A donor in a parabolic well and a parallel magnetic field

The confinement has ω_x = 0.25, and B = 0.5 lies along z. In effective atomic units and without spin, H = ½(p + A)² + 0.03125x² − 1/r, with A = (0, ½x, 0). Enclose E, the lowest level with even parity under (x, y) → (−x, −y) and even parity under z → −z, in the 3D continuum.

Bounds, including intermediate ones, are rounded outwards (lower ones down, upper ones up), and each ε up to which W ≥ 0 is proved is rounded down. Gaps and percentages come from the printed numbers.

Expanded, H = H₀ − 1/r with H₀ = ½p² + (5/32)x² + ½x p_y. Its normal modes have Ω⁴ − 0.3125Ω² = 0, or Ω = 0 and 0.5590, and motion along z is free. So its spectrum in the sector starts at E₀ ≈ 0.2795.

By the diamagnetic inequality, 0.49(p + A)² − 1/r ≥ −0.5/0.98. The rest of H is at least 0.0183, so E ≥ −0.4920. Giving 0.095p² to the attraction puts its level n = 1 at −0.5/0.19. Then H₀ − 0.095p² has Ω⁴ − 0.253125Ω² = 0, or Ω = 0 and 0.5031, so it's at least 0.2515. Together, E ≥ −2.3801. From above, the trial function e^(−λr) with nℓ, m = 1s, 0 has ⟨H⟩ = 0.5λ² − λ + (5/32)/λ², and λ = 1.2 gives E ≤ −0.3714.

To prove E ≥ ε, show that H − ε has no negative eigenvalue. For a share t of the kinetic energy, write H − ε = [t(p² + λ²)/2 − 1/r] + W. The bracket is diagonal in the Sturmians, which are Coulomb functions with the common exponent λ and ⟨1/r⟩ = 1. Its entries are tλn − 1, with n = radial nodes + ℓ + 1, so only the first few are negative. If W ≥ 0, then W ≥ WP(PWP)⁻¹PW for any projector P (Aronszajn), and with P on a few Sturmians that leaves a finite matrix. For one function φ, with w = ⟨s, Wφ⟩ on each Sturmian s, the determinant changes sign, so that one negative eigenvalue is lifted, if ⟨φ, Wφ⟩ + Σw²/(tλn − 1) < 0. Sturmians left out of a table have w = 0.

Take t = 0.19, λ = 3.5 and ε = −0.92. Then H₀ − 0.095p² has Ω⁴ − 0.253125Ω² = 0, or Ω = 0 and 0.5031, so it's at least 0.25155. That is at least ε + tλ²/2 = 0.24375, so W ≥ 0. For the single Sturmian φ with nℓ, m = 1s, 0,
  Wφ = [2.835/r − 5.205 + (5/32)x² + ½x p_y]φ.
The table has each operator's element between s and φ at λ = 1. By scaling, w is their sum with the weights −5.205/3.5 ≈ −1.4871, 0.15625/3.5³ ≈ 0.0036443 and 0.5/3.5 ≈ 0.14286, plus 2.835 for s = φ.
s (nℓ, m) | overlap | x² | x p_y | w | tλn − 1 | w²/(tλn − 1)
1s, 0 | 1 | 1 | 0 | 1.352 | −0.335 | −5.456
2s, 0 | −√2/2 | −3√2/2 | 0 | 1.044 | 0.33 | 3.303
3s, 0 | 0 | √3 | 0 | 0.006312 | 0.995 | 4.0e-5
3d, 2 | 0 | 3/2 | 1/2 | 0.07690 | 0.995 | 0.0059
3d, 0 | 0 | −√6/2 | 0 | −0.004463 | 0.995 | 2.0e-5
3d, −2 | 0 | 3/2 | −1/2 | −0.06596 | 0.995 | 0.0044
4s, 0 | 0 | −1/2 | 0 | −0.001822 | 1.66 | 2.0e-6
4d, 2 | 0 | −√6/4 | 0 | −0.002232 | 1.66 | 3.0e-6
4d, 0 | 0 | 1/2 | 0 | 0.001822 | 1.66 | 2.0e-6
4d, −2 | 0 | −√6/4 | 0 | −0.002232 | 1.66 | 3.0e-6
The last column and ⟨φ, Wφ⟩ = 1.352 add up to −0.79 < 0. That lifts the bracket's only negative entry, so E ≥ −0.92.

A mixture φ = Σ c·s does better, at t = 0.17, λ = 3 and ε = −0.62. Then H₀ − 0.085p² has Ω⁴ − 0.259375Ω² = 0, or Ω = 0 and 0.50929, so it's at least 0.25464. That covers ε + tλ²/2 = 0.145. With ⟨X⟩ for ⟨s, Xφ⟩ at λ = 3,
  w = ⟨s, Wφ⟩ = 2.49·n·c − 3.88⟨1⟩ + 0.15625⟨x²⟩ + 0.5⟨x p_y⟩.
s (nℓ, m) | c | ⟨1⟩ | ⟨x²⟩ | ⟨x p_y⟩ | w | tλn − 1 | w²/(tλn − 1)
1s, 0 | 20 | 8.317 | 1.291 | 0 | 17.73 | −0.49 | −641.5
2s, 0 | −7 | −9.381 | −3.386 | 0 | 1.009 | 0.02 | 50.90
3s, 0 | 0 | 2.858 | 3.823 | 0 | −10.49 | 0.53 | 207.6
3d, 2 | 0 | 0 | 2.486 | 4.983 | 2.880 | 0.53 | 15.65
3d, 0 | 0 | 0 | −2.030 | 0 | −0.3172 | 0.53 | 0.19
3d, −2 | 0 | 0 | 2.486 | −4.983 | −2.103 | 0.53 | 8.345
4s, 0 | 0 | 0 | −2.020 | 0 | −0.3156 | 1.04 | 0.096
4d, 2 | 0 | 0 | −1.801 | −2.021 | −1.292 | 1.04 | 1.6
4d, 0 | 0 | 0 | 1.470 | 0 | 0.2297 | 1.04 | 0.051
4d, −2 | 0 | 0 | −1.8008 | 2.0207 | 0.7290 | 1.04 | 0.51
5s, 0 | 0 | 0 | 0.4099 | 0 | 0.06405 | 1.55 | 0.0026
5d, 2 | 0 | 0 | 0.4200 | 0 | 0.06563 | 1.55 | 0.0028
5d, 0 | 0 | 0 | −0.3430 | 0 | −0.05359 | 1.55 | 0.0019
5d, −2 | 0 | 0 | 0.4200 | 0 | 0.06563 | 1.55 | 0.0028
Here Σ cw = 347.5 and the last column sums to −356.5. Their total is negative, so E ≥ −0.62.

Now P takes all Sturmians with n ≤ N. The upper bound is Rayleigh–Ritz's in the same shells, with its own λ, and both are checked in interval arithmetic.
N | functions | λ | t | lower | upper | gap/binding | seconds, given λ
1 | 1 | 3.5 | 0.19 | −0.92 | −0.371 | 0.78 | 0.01
2 | 2 | 2.8 | 0.196 | −0.520 | −0.379 | 0.20 | 0.01
3 | 6 | 2.7 | 0.192 | −0.453 | −0.4188 | 0.049 | 0.02
5 | 19 | 2.7 | 0.186 | −0.4290 | −0.42462 | 0.0062 | 0.02
7 | 44 | 2.7 | 0.186 | −0.42606 | −0.42541 | 9.2e-4 | 0.03
10 | 110 | 2.7 | 0.185 | −0.425586 | −0.425543 | 6.1e-5 | 0.09
14 | 280 | 2.7 | 0.18 | −0.42555452 | −0.42555349 | 1.5e-6 | 0.2
17 | 489 | 2.7 | 0.18 | −0.425553733 | −0.425553684 | 6.9e-8 | 0.7
With E₀ ≈ 0.2795084972, the binding energy obeys 0.705062181 ≤ E₀ − E ≤ 0.705062231, and relative gaps use its lower end. The earlier lower bounds fall short of the best upper one by 9.4% (diamagnetic inequality), 277% (shared kinetic energy), 70% (one-function projection) and 28% (mixture). For a host like InP (mass 0.08, permittivity 12.5) the energy unit is 13.9 meV, so this level lies about 9.80 meV below E₀ at 4.81 T.

Perturbation theory from −1/2 adds 5/32 at first order, and −0.08748 (ℓ = 0) and −221/1536 (ℓ = 2) at second order. Its total, −0.575, is below the best lower bound by 21% of the binding energy.

Keeping only the lowest angular momenta, at N = 10 and the same λ, with t searched afresh:
max ℓ | its weight in ψ at N = 17 (uncertified) | lower | upper
0 | 0.9646 | −0.468 | −0.380
2 | 0.0336 | −0.4297 | −0.4220
4 | 0.0016 | −0.42614 | −0.42518
6 | 1.2e-4 | −0.42567 | −0.425507

At N = 10 and λ = 2.7, a small t leaves more Sturmians with tλn < 1, and a large t makes W ≥ 0 fail sooner:
t | 1/(tλ) | W ≥ 0 is proved up to ε = | lower
0.02 | 18.5 | 0.2037 | none found
0.05 | 7.41 | 0.0901 | −0.42606
0.1 | 3.70 | −0.0994 | −0.42567
0.185 | 2.00 | −0.4220 | −0.425586
0.19 | 1.95 | −0.4410 | −0.4410

The best Ritz function's moments (uncertified), with the first trial's in brackets, are ⟨1/r⟩ ≈ 1.11 (1.20), ⟨x²⟩ ≈ 0.650 (0.694), ⟨y²⟩ ≈ 0.739 (0.694), ⟨z²⟩ ≈ 0.844 (0.694) and ⟨L_z⟩ ≈ 0.0206 (0).

Other levels, bounded the same way:
sector | level | lower | upper | level − E ≥ | ≤
even m, odd in z | 1 | 0.06440 | 0.06516 | 0.48995 | 0.49072
odd m, even in z | 1 | −0.03020 | −0.03002 | 0.39535 | 0.39554
odd m, odd in z | 1 | 0.1415 | 0.1475 | 0.5670 | 0.5731

The sector's lowest level of H + gx² is concave in g, and its slope is the mean ⟨x²⟩. So the chords between lower bounds at ±g and E ≤ −0.425553684 enclose that mean.
g | lower at g | lower at −g | mean ≥ | ≤
0.009 | −0.419791970 | −0.431501482 | 0.640 | 0.661
0.0009 | −0.424969592 | −0.426139728 | 0.6489 | 0.6512
0.00009 | −0.425495235 | −0.425612248 | 0.6494 | 0.6508